Ising model on the trillium lattice, with J₁, J₂, J₄, J₅ and J₆

The infinite trillium lattice has sites (2,1,−1), (0,0,0), (−1,2,1), (1,−1,2), repeated with periods (4,0,0), (0,4,0) and (0,0,4), with metric R² = x² + y² + z². Each site has a spin σ = ±1, and H = Σ J σᵢσⱼ, counting each pair once, with couplings labelled by symmetry class.

class | R² | example | pairs per site
1 | 6 | (2,1,−1) to (0,0,0) | 3
2 | 14 | (0,0,0) to (3,2,1) | 6
4 | 22 | (0,0,0) to (−3,3,2) | 3
5 | 30 | (0,0,0) to (−5,2,1) | 6
6 | 32 | (4,0,0) to (0,4,0) | 3

Bound the ground-state energy per site, E₀, for (J₁, J₂, J₄, J₅, J₆) = (4, −2, 2, −1, 1), (−3, 3, 1, 2, 1), (20, −13, −19, 7, 5), (4, −2, 1, 4, −3) and (10, 7, 1, −3, −1).

With spatial averages C = ⟨σᵢσⱼ⟩, the energy per site is E = 3J₁C₁ + 6J₂C₂ + 3J₄C₄ + 6J₅C₅ + 3J₆C₆. An inequality that holds in every state of a small cluster can be averaged over all the cluster's symmetry images. That makes it a linear constraint on these moments in any configuration, periodic or not. Below, a, b, c, … are the values on a cluster's sites, in order, and brackets give the classes of their pairs. Each step adds a constraint that the last optimum violates, and minimizes E again. The steps were picked from a wider search, with the final certificate known.

For (4, −2, 2, −1, 1), E = 12C₁ − 12C₂ + 6C₄ − 6C₅ + 3C₆. Term by term, E ≥ −39 at the moments (C₁, C₂, C₄, C₅, C₆) = (−1, 1, −1, 1, −1).
On the triangle a (1,−1,−2), b (4,0,0), c (−1,2,1) [ab in class 2; ac in 4; bc in 5], ⟨(a−b+c)²⟩ = 3 − 2C₂ + 2C₄ − 2C₅ ≥ 1, as the sum is odd, so L₁ = 1 − C₂ + C₄ − C₅ ≥ 0. It was −2 at the last optimum; now linear programming gives E ≥ −27 at (−1, 1, −1, −1, −1).
On the triangle a (0,0,0), b (3,2,1), c (1,3,2) [bc in 1; ab, ac in 2], (b+c−a)² ≥ 1 gives L₂ = 1 + C₁ − 2C₂ ≥ 0. It was −2; now E ≥ −21 at (−1, 0, −1, 0, −1).
On (2,1,−1), (0,0,0), (−1,−2,1) [ab, bc in 1; ac in 4], (a+b+c)² ≥ 1 gives L₃ = 1 + 2C₁ + C₄ ≥ 0. It was −2; now E ≥ −87/5 at (−3/5, 1/5, 1/5, 1, −1).
On (−2,1,−1), (0,0,0), (3,2,1) [ab in 1; bc in 2; ac in 5], (a+b−c)² ≥ 1 gives L₄ = 1 + C₁ − C₂ − C₅ ≥ 0. It was −4/5; now E ≥ −15 at (−1/3, 1/3, −1/3, 1/3, −1).
On (4,0,0), (0,4,0), (1,3,2) [bc in 1; ac in 4; ab in 6], (a+b+c)² ≥ 1 gives L₅ = 1 + C₁ + C₄ + C₆ ≥ 0. It was −2/3; now E ≥ −13 at (−1/3, 1/3, −1/3, 1/3, −1/3).
The certificate is E + 13 = 2L₁ + 3L₂ + L₃ + 4L₄ + 3L₅, in which no term is negative. From above, a search of periodic cells suggests σ = −1 only where 2x + y + z ≡ 0, 1, 3 mod 8 (8-site cell). Per cell 16 of 24, 16 of 48, 16 of 24, 16 of 48 and 16 of 24 pairs are antiparallel, which matches the optimum, so E₀ = −13.
Relative to the ordering energy (a uniformly random configuration’s energy minus this one’s), 13, the gap went 200%, 108%, 62%, 34%, 15%, 0, and dropping one constraint reopens it to 15% (L₁), 31% (L₂), 15% (L₃), 25% (L₄) or 15% (L₅). For general couplings the multipliers are 2J₄ − J₁ − J₂ − J₅ − J₆ on L₁, 3J₅ − 3J₂ on L₂, J₁ + J₂ + J₄ + J₅ − 2J₆ on L₃, J₁ + J₂ − 2J₄ − 5J₅ + J₆ on L₄ and 3J₆ on L₅. Varying J₂ alone, the proof holds for −3 ≤ J₂ ≤ −1.

For (−3, 3, 1, 2, 1), E = −9C₁ + 18C₂ + 3C₄ + 12C₅ + 3C₆. With L₁ to L₅, E ≥ −45 at (1, −1, −1, −1, −1).
On (2,−3,−1), (0,0,0), (3,2,1) [ab, bc in 2; ac in 5], (a+b+c)² ≥ 1 gives L₆ = 1 + 2C₂ + C₅ ≥ 0. It was −2; now E ≥ −27 at (1, 0, −1, −1, −1).
On (2,1,−1), (0,0,0), (−1,2,1) [ab, bc in 1; ac in 2], (a−b+c)² ≥ 1 gives L₇ = 1 − 2C₁ + C₂ ≥ 0. It was −1; now E ≥ −21 at (1/2, 0, −1, −1, −1/2).
On (4,0,0), (−1,−2,1), (1,3,2) [ac in 4; ab, bc in 5], (a+b+c)² ≥ 1 gives L₈ = 1 + C₄ + 2C₅ ≥ 0. It was −2; now E ≥ −17 at (1/3, −1/3, −1/3, −1/3, −1).
On (4,0,0), (0,4,0), (0,0,4) [all pairs in class 6], (a+b+c)² ≥ 1 gives L₉ = 1 + 3C₆ ≥ 0. It was −2; now E ≥ −137/9 at (7/27, −13/27, −25/27, −1/27, −1/3).
On (1,3,−2), (0,0,0), (3,2,1) [all pairs in class 2], (a+b+c)² ≥ 1 gives L₁₀ = 1 + 3C₂ ≥ 0. It was −4/9; now E ≥ −15 at (1/3, −1/3, −1/3, −1/3, −1/3).
On a (1,−1,−2), b (0,0,0), c (4,0,0), d (−1,−2,1), e (−1,2,1) [ab, bd, be in 1; ac, ad in 2; bc, de in a further class 3, with R² = 16; ae in 4; cd, ce in 5], ⟨(a−b+c+d+e)²⟩ = 5 − 6C₁ + 4C₂ + 2C₄ + 4C₅ ≥ 1, so L₁₁ = 2 − 3C₁ + 2C₂ + C₄ + 2C₅ ≥ 0. It was −2/3; now E ≥ −13 at (3/7, −1/7, 1, −5/7, −1/3).
The certificate is E + 13 = 6L₆ + L₉ + 3L₁₁. Take σ = −1 only where y + z ≡ 0, 3, 5 mod 8 (8-site cell). Per cell 8 of 24, 32 of 48, 8 of 24, 32 of 48 and 16 of 24 pairs are antiparallel, and the moments are (1/3, −1/3, 1/3, −1/3, −1/3), so E₀ = −13.
Relative to the ordering energy, 13, the gap went 246%, 108%, 62%, 31%, 17%, 15%, 0, and dropping one constraint reopens it to 31% (L₆), 15% (L₉) or 15% (L₁₁). The simpler choice of σ = −1 only where x ≡ 1 mod 2 (4-site cell) has moments (−1/3, −1/3, −1/3, −1/3, 1), so the certificate's nonzero terms are L₉ = 4 and L₁₁ = 4/3, and it lies 4 + 3·(4/3) = 8 above the lower bound.

For (20, −13, −19, 7, 5), E = 60C₁ − 78C₂ − 57C₄ + 42C₅ + 15C₆. With L₁ to L₁₁, E ≥ −164 at (−1, 0, 1, −1, −1/3).
On (1,−1,−2), (0,0,0), (3,2,1) [ab in 1; bc in 2; ac in 4], (a+b−c)² ≥ 1 gives L₁₂ = 1 + C₁ − C₂ − C₄ ≥ 0. It was −1; now E ≥ −122 at (1, 1, 1, −1, −1/3).
On the sites of L₁, (b+c−a)² ≥ 1 gives L₁₃ = 1 − C₂ − C₄ + C₅ ≥ 0. It was −2; now E ≥ −466/5 at (−3/5, 1/5, 1/5, −3/5, −1/3).
On (−2,1,−1), (0,0,0), (−1,2,1) [all pairs in class 1], (a+b+c)² ≥ 1 gives L₁₄ = 1 + 3C₁ ≥ 0. It was −4/5; now E ≥ −84 at (−1/3, 1/3, 1/3, −1/3, −1/3).
On a (1,3,−2), b (4,0,0), c (0,4,0), d (−1,2,1), e (2,1,3) [ac, cd in 1; ad, be, de in 2; ab, ce in 4; ae, bd in 5; bc in 6], ⟨(b+c+d−a−e)²⟩ = 5 − 6C₂ − 4C₄ + 4C₅ + 2C₆ ≥ 1, so L₁₅ = 2 − 3C₂ − 2C₄ + 2C₅ + C₆ ≥ 0. It was −2/3; now E ≥ −74 at (−1/3, 1/3, 1/3, −1/3, 1/3).
On a (2,1,−1), b (0,0,0), c (4,0,0), d (1,3,2), e (2,1,3) [ab, ac, de in 1; ad, bd, be, ce in 2; ae, bc in 3; cd in 4], ⟨(a+b+c−d−e)²⟩ = 5 + 6C₁ − 8C₂ − 2C₄ ≥ 1, so L₁₆ = 2 + 3C₁ − 4C₂ − C₄ ≥ 0. It was −2/3; now E ≥ −218/3 at (−1/3, 1/9, 5/9, −1/3, 1/9).
The certificate is E + 218/3 = 13L₁₂ + 12L₁₃ + (41/3)L₁₄ + 15L₁₅ + 2L₁₆. Take σ = +1 only where z ≡ 0 mod 3 (12-site cell). Per cell 24 of 36, 32 of 72, 8 of 36, 48 of 72 and 16 of 36 pairs are antiparallel, which matches the optimum, so E₀ = −218/3.
Relative to the ordering energy, 218/3, the gap went 126%, 68%, 28%, 16%, 1.8%, 0, and dropping one constraint reopens it to 6.0% (L₁₂), 7.3% (L₁₃), 21% (L₁₄), 9.2% (L₁₅) or 1.8% (L₁₆). As C₅ = −1/3 − L₁₂ + L₁₃ + (1/3)L₁₄, any configuration within ε of E₀ has −1/3 − (1/13)ε ≤ C₅ ≤ −1/3 + (1/12)ε.

For (4, −2, 1, 4, −3), E = 12C₁ − 12C₂ + 3C₄ + 24C₅ − 9C₆. With L₁ to L₁₆, E ≥ −146/5 at (−1/3, 1/5, 1/5, −3/5, 1).
On (1,−1,−2), (4,0,0), (0,4,0) [ab in 2; ac in 5; bc in 6], (a−b+c)² ≥ 1 gives L₁₇ = 1 − C₂ + C₅ − C₆ ≥ 0. It was −4/5; now E ≥ −22 at (−1/3, 1/5, 1/5, −3/5, 1/5).
On a (2,1,−1), b (4,0,0), c (0,4,0), d (3,2,1), e (1,−1,2) [ab, ad, bd in 1; ac, ae, be, cd, de in 2; ce in 5; bc in 6], ⟨(a+b−c+d−e)²⟩ = 5 + 6C₁ − 10C₂ + 2C₅ − 2C₆ ≥ 1, so L₁₈ = 2 + 3C₁ − 5C₂ + C₅ − C₆ ≥ 0. It was −4/5, but (−1/3, 0, 1/3, −2/3, 1/3) still reaches −22.
On a (0,0,4), b (−2,1,−1), c (−1,6,1), d (4,4,0), e (5,−1,2) [ab, bc, cd, de, ea in class 5], one of a ≠ b, b ≠ c, c ≠ d, d ≠ e, e ≠ a must fail. Their failure rates obey 5(1 + C₅)/2 ≥ 1, or L₁₉ = 3 + 5C₅ ≥ 0. It was −1/3; now E ≥ −107/5 at (−1/3, 0, 1/5, −3/5, 2/5).
On a (−2,1,−1), b (4,0,0), c (0,4,0), d (3,2,1), e (1,−1,2), f (0,0,4), add these lines, whose means follow the arrows:
  bd → C₁
  −(ac + be + cd + de) → −4C₂
  −ae → −C₄
  ad + af + ce → 3C₅
  −(bc + bf) → −2C₆
Over 2⁶ states the least sum is −3, so L₂₀ = 3 + C₁ − 4C₂ − C₄ + 3C₅ − 2C₆ ≥ 0. It was −2/15; now E ≥ −106/5 at (−1/3, −1/15, 1/5, −3/5, 7/15).
The certificate is E + 106/5 = (9/2)L₈ + (7/2)L₁₄ + 6L₁₇ + (9/10)L₁₉ + (3/2)L₂₀. Take σ = −1 only where z ≡ 0, 1, 4, 7, 8 mod 10 (20-site cell). Per cell 40 of 60, 64 of 120, 24 of 60, 96 of 120 and 16 of 60 pairs are antiparallel, which matches the optimum, so E₀ = −106/5.
Relative to the ordering energy, 106/5, the gap went 38%, 3.8%, 3.8%, 0.94%, 0, and dropping one constraint reopens it to 8.5% (L₈), 13% (L₁₄), 6.5% (L₁₇), 1.4% (L₁₉) or 0.94% (L₂₀). For general couplings the multipliers are (6J₄ + 3J₆ − 6J₂)/2 on L₈, (2J₁ + 2J₂ − J₆)/2 on L₁₄, 6J₂ − 6J₆ on L₁₇, (18J₂ − 12J₄ + 12J₅ − 3J₆)/10 on L₁₉ and (3J₆ − 6J₂)/2 on L₂₀. Varying J₂ alone, the proof holds for −5/2 ≤ J₂ ≤ −3/2.

For (10, 7, 1, −3, −1), E = 30C₁ + 42C₂ + 3C₄ − 18C₅ − 3C₆. With L₁ to L₂₀, E ≥ −46 at (−1/3, −1/3, −1/3, 1, 1).
On the sites of L₈, (a−b+c)² ≥ 1 gives L₂₁ = 1 + C₄ − 2C₅ ≥ 0. It was −4/3; now E ≥ −42 at (−1/3, −1/3, 1, 1, 1).
On the sites of L₁, (a+b−c)² ≥ 1 gives L₂₂ = 1 + C₂ − C₄ − C₅ ≥ 0. It was −4/3; now E ≥ −110/3 at (−1/3, −1/3, 1/9, 5/9, 1).
On the sites of L₁₇, (a+b−c)² ≥ 1 gives L₂₃ = 1 + C₂ − C₅ − C₆ ≥ 0. It was −8/9; now E ≥ −34 at (−1/3, −1/3, 1/9, 5/9, 1/9).
On a (2,1,−1), b (2,5,−1), c (4,0,0), d (0,4,0), e (4,4,0), f (−1,2,1), g (3,2,1), k (1,−1,2), l (5,−1,2), m (1,3,2), o (5,3,2), p (2,1,3), r (2,5,3), s (0,0,4), t (4,0,4), u (0,4,4), v (−1,2,5), w (3,2,5), add:
  4(gm + gp + mp) + 2(cg + dm + eg + mu + ps + pt) + ac + ag + bd + be + cl + df + eo + fm + go + kp + ks + lt + mr + pw + ru + sv + tw + uv → 42C₁
  2(cp + dg + em + gt + ms + pu) + ae + am + bg + bm + co + dr + fp + fu + gk + gl + gr + kt + lp + mv + mw + op + pv + sw → 30C₂
  al + bf + bo + cm + dp + ep + gs + gu + kv + lw + mt + rv → 12C₄
  −(as + bc + bu + cf + dk + dv + el + ew + ls + ou + rt + tv) → −12C₅
Over 2¹⁸ states the least sum is −24, so L₂₄ = 4 + 7C₁ + 5C₂ + 2C₄ − 2C₅ ≥ 0. It was −8/9; now E ≥ −634/21 at (−13/63, −1/3, 1/9, 5/9, 1/9).
On a (0,0,−4), b (4,0,−4), c (3,−2,−3), d (−1,2,−3), e (3,2,−3), f (1,−1,−2), g (5,−1,−2), k (1,3,−2), l (5,3,−2), m (2,1,−1), o (0,0,0), p (4,0,0), r (0,4,0), s (4,4,0), t (3,−2,1), u (−1,2,1), v (3,2,1), w (1,−1,2), β (1,3,2), add:
  3(be + cf + ek + em + fm + fo + gp + km + kr + mo + mp + mv + ou + pv + vβ) + ad + af + bc + bg + cg + dk + el + ls + ow + pt + ru + rβ + sv + tw + uβ → 60C₁
  3(ef + ep + fp + ko + kv + ov) + 2(am + bm + cm + dm + gm + lm + mr + ms + mt + mu + mw + mβ) + ac + ae + bf + bl + cp + do + dr + eg + ft + gt + ks + ku + lp + oβ + rv + sβ + uw + vw → 60C₂
  eo + fv + kp → 3C₄
  −(ag + au + bd + bt + cl + cw + dβ + gs + lr + rw + su + tβ) − 2(bv + ck + eβ + fr + go + pu) → −24C₅
  −(bo + cv + eu + fβ + gk + pr) → −6C₆
Over 2¹⁹ states the least sum is −39, so L₂₅ = 13 + 20C₁ + 20C₂ + C₄ − 8C₅ − 2C₆ ≥ 0. It was −148/63; now E ≥ −80/3 at (−2/15, −1/3, 1/9, 5/9, −1/3).
On a cluster of 19 sites, optimized weights (not listed), checked on all 2¹⁹ states, give L₂₆ = 84 + 140C₁ + 139C₂ − 16C₄ − 56C₅ − 15C₆ ≥ 0. It was −80/9; now E ≥ −7322/281 at (−125/843, −1/3, −83/281, 99/281, 107/843).
The certificate is E + 7322/281 = (1151/281)L₁₀ + (855/281)L₂₁ + (30/281)L₂₄ + (264/281)L₂₅ + (21/281)L₂₆. Take σ = −1 only where 5y + z ≡ 0, 1, 3, 4, 5, 15, 19, 20, 23 mod 24 (24-site cell). Per cell 40 of 72, 96 of 144, 56 of 72, 56 of 144 and 24 of 72 pairs are antiparallel, and the moments are (−1/9, −1/3, −5/9, 2/9, 1/3), so −7322/281 ≤ E₀ ≤ −24. The gap, (264/281)·(10/9) + (21/281)·(122/9) = 578/281, comes from L₂₅ = 10/9 and L₂₆ = 122/9. The search did not close it.
Relative to the ordering energy, 24, the gap went 92%, 75%, 53%, 42%, 26%, 11%, 8.6%, and dropping one constraint widens it to 26% (L₁₀), 25% (L₂₁), 8.7% (L₂₄), 9.1% (L₂₅) or 11% (L₂₆). The simpler choice of σ = −1 only where z ≡ 0, 1 mod 5 (20-site cell) has moments (−1/15, −1/3, −3/5, 1/5, 7/15), so the certificate's nonzero terms are L₂₄ = 4/15, L₂₅ = 28/15 and L₂₆ = 296/15, and it lies (30/281)·(4/15) + (264/281)·(28/15) + (21/281)·(296/15) = 4576/1405 above the lower bound.

The searches whose results were kept took 4 s.